A ground-state bootstrap for the O'Brien–Fendley chain

Each site n ∈ ℤ has a spin ½, with Pauli matrices Xₙ, Yₙ, Zₙ, and

H = Σₙ [−XₙXₙ₊₁ − Zₙ − 0.25 (ZₙXₙ₊₁Xₙ₊₂ + XₙXₙ₊₁Zₙ₊₂)].

Without a trial state, bound ⟨XₙXₙ₊₁Zₙ₊₂⟩ and the energy per site, e, in every translation-invariant ground state.

Bounds are rounded outwards (lower ones down, upper ones up). Widths and percentages come from the printed bounds.

A ground state is stationary and no local operator A can lower its energy, so ⟨[H, A]⟩ = 0 and ⟨A†[H, A]⟩ ≥ 0. Here

[H, Xₙ] = 2i(−Yₙ − 0.25Xₙ₋₂Xₙ₋₁Yₙ − 0.25YₙXₙ₊₁Xₙ₊₂),
[H, Yₙ] = 2i(Xₙ − Xₙ₋₁Zₙ − ZₙXₙ₊₁ + 0.25Xₙ₋₂Xₙ₋₁Xₙ − 0.25Zₙ₋₂Xₙ₋₁Zₙ − 0.25Xₙ₋₁ZₙZₙ₊₁ − 0.25Zₙ₋₁ZₙXₙ₊₁ + 0.25XₙXₙ₊₁Xₙ₊₂ − 0.25ZₙXₙ₊₁Zₙ₊₂),
[H, Zₙ] = 2i(Xₙ₋₁Yₙ + YₙXₙ₊₁ + 0.25Zₙ₋₂Xₙ₋₁Yₙ + 0.25Xₙ₋₁YₙZₙ₊₁ + 0.25Zₙ₋₁YₙXₙ₊₁ + 0.25YₙXₙ₊₁Zₙ₊₂).

A semidefinite program over locally translation-invariant density matrices on four spins gives only ⟨XₙXₙ₊₁Zₙ₊₂⟩ ≥ −0.708. Each line adds one equation, or the real part of one inequality, rescaled and with its strings translated to the origin. It was picked for its gain and brevity, from up to 12 violated ones tried at that step. Its value at the previous optimum and the program's new bound follow. Any last steps that gained almost nothing are left out.
- A = X₁ + iY₁: ⟨2Z₁ + X₁X₂ + X₁X₂Z₃ + Z₁X₂X₃⟩ ≥ 2 (was −0.71), and now ⟨XₙXₙ₊₁Zₙ₊₂⟩ ≥ −0.021.
- A = Y₁X₂: ⟨4Z₁ − 4X₁X₂ + 4Y₁Y₂ + Z₁Z₂ − X₁X₃ + Z₁Z₃ + 4X₁Z₂X₃ − X₁X₂X₃X₄ + Y₁Y₂X₃X₄ + Z₁X₂Z₃X₄⟩ = 0 (was 3.49), and now ⟨XₙXₙ₊₁Zₙ₊₂⟩ ≥ 0.034.
- A = 2X₁X₂ + 2iX₁Y₂ − Y₁Y₂: ⟨52Z₁ + 10X₁X₂ − 24Z₁Z₂ + 13X₁X₂Z₃ + Z₁X₂X₃ + 2X₁X₂Z₄ + 2Z₁X₃X₄ − 4X₁X₂Z₃Z₄ − 2Z₁X₂X₃Z₄ − 2Z₁Z₂X₃X₄⟩ ≥ 24 (was 19.38), and now ⟨XₙXₙ₊₁Zₙ₊₂⟩ ≥ 0.072.
- A = 2X₁ + iY₁: ⟨20Z₁ + 7X₁X₂Z₃ + 7Z₁X₂X₃⟩ ≥ 16 (was 14.34), and now ⟨XₙXₙ₊₁Zₙ₊₂⟩ ≥ 0.089.

Starting afresh from ⟨XₙXₙ₊₁Zₙ₊₂⟩ ≤ 0.708:
- A = Z₁X₂ + iZ₁Y₂: ⟨4Z₁ + 7X₁X₂ − 3X₁X₂Z₃ + 3Z₁X₂X₃ − Z₁X₂X₃Z₄⟩ ≥ 4 (was −2.12), and now ⟨XₙXₙ₊₁Zₙ₊₂⟩ ≤ 0.646.
- A = 2X₁X₂ + 2iY₁X₂ − Y₁Y₂: ⟨52Z₁ + 10X₁X₂ − 24Z₁Z₂ + X₁X₂Z₃ + 13Z₁X₂X₃ + 2X₁X₂Z₄ + 2Z₁X₃X₄ − 2X₁X₂Z₃Z₄ − 2Z₁X₂X₃Z₄ − 4Z₁Z₂X₃X₄⟩ ≥ 24 (was 20.41), and now ⟨XₙXₙ₊₁Zₙ₊₂⟩ ≤ 0.637.

Starting afresh from e ≤ 1.142:
- A = X₁Y₂ + 2iY₁Y₂: ⟨20Z₁ + 18X₁X₂ − 8Z₁Z₂ + 6X₁X₂Z₃ − 3Z₁X₂X₃ − 2Z₁X₂X₃Z₄ − 2Z₁Z₂X₃X₄⟩ ≥ 8 (was −27.55), and now e ≤ 0.140.
- A = 2X₂ + 2iY₂ + iZ₁Y₂: ⟨20Z₁ + 28X₁X₂ + 16Z₁Z₂ + 17X₁X₂Z₃ + 35Z₁X₂X₃ − 4Z₁X₃X₄ + 4Z₁X₂X₃Z₄ + 4Z₁Z₂X₃X₄⟩ ≥ 32 (was −30.22), and now e ≤ −0.463.
- A = Z₁X₂ + iZ₁Y₂: ⟨4Z₁ + 7X₁X₂ − 3X₁X₂Z₃ + 3Z₁X₂X₃ − Z₁X₂X₃Z₄⟩ ≥ 4 (was 0.36), and now e ≤ −0.591.

The state may be averaged over complex conjugation and over the Pauli strings that commute with H, which settles many equations. With the remaining ones that fit the window (for single strings A within it), and the inequalities of all A on k adjacent spins, the bounds are as follows. Widths are those of e, relative to the estimate |e| ≈ 1.4618 from the trial state below.

spins | k | equations | ⟨XₙXₙ₊₁Zₙ₊₂⟩ | e | width / |e| | time
3 | 1 | 0 | −0.039 to 0.988 | −1.501 to −0.717 | 54% | 0.06 s
4 | 2 | 2 | 0.314 to 0.492 | −1.496 to −1.179 | 22% | 0.1 s
5 | 3 | 10 | 0.385 to 0.398 | −1.482 to −1.411 | 4.9% | 0.8 s
6 | 3 | 46 | 0.3866 to 0.3953 | −1.476 to −1.418 | 4.0% | 8 s

A matrix-product state of bond dimension 32 has ⟨XₙXₙ₊₁Zₙ₊₂⟩ = 0.3917 and proves e ≤ −1.4618. On six spins:

conditions | ⟨XₙXₙ₊₁Zₙ₊₂⟩
equations only | −0.516 to 0.400
equations, k = 1 | 0.218 to 0.400
equations, k = 2 | 0.342 to 0.399
equations, k = 3 | 0.3866 to 0.3953
e ≤ −1.4618 only | 0.349 to 0.423
equations, k = 3, e ≤ −1.4618 | 0.3866 to 0.3920

The interval from commutators, of width 0.0087, is 8.5 times narrower than the one from the trial energy, of width 0.074. On six spins positivity alone gives e ≥ −1.476, and commutators add nothing to these digits. Without a trial state, the best bounds are 0.3866 ≤ ⟨XₙXₙ₊₁Zₙ₊₂⟩ ≤ 0.3953 and −1.476 ≤ e ≤ −1.418. They come from the first table's row for six spins. The programs' certificates are not printed.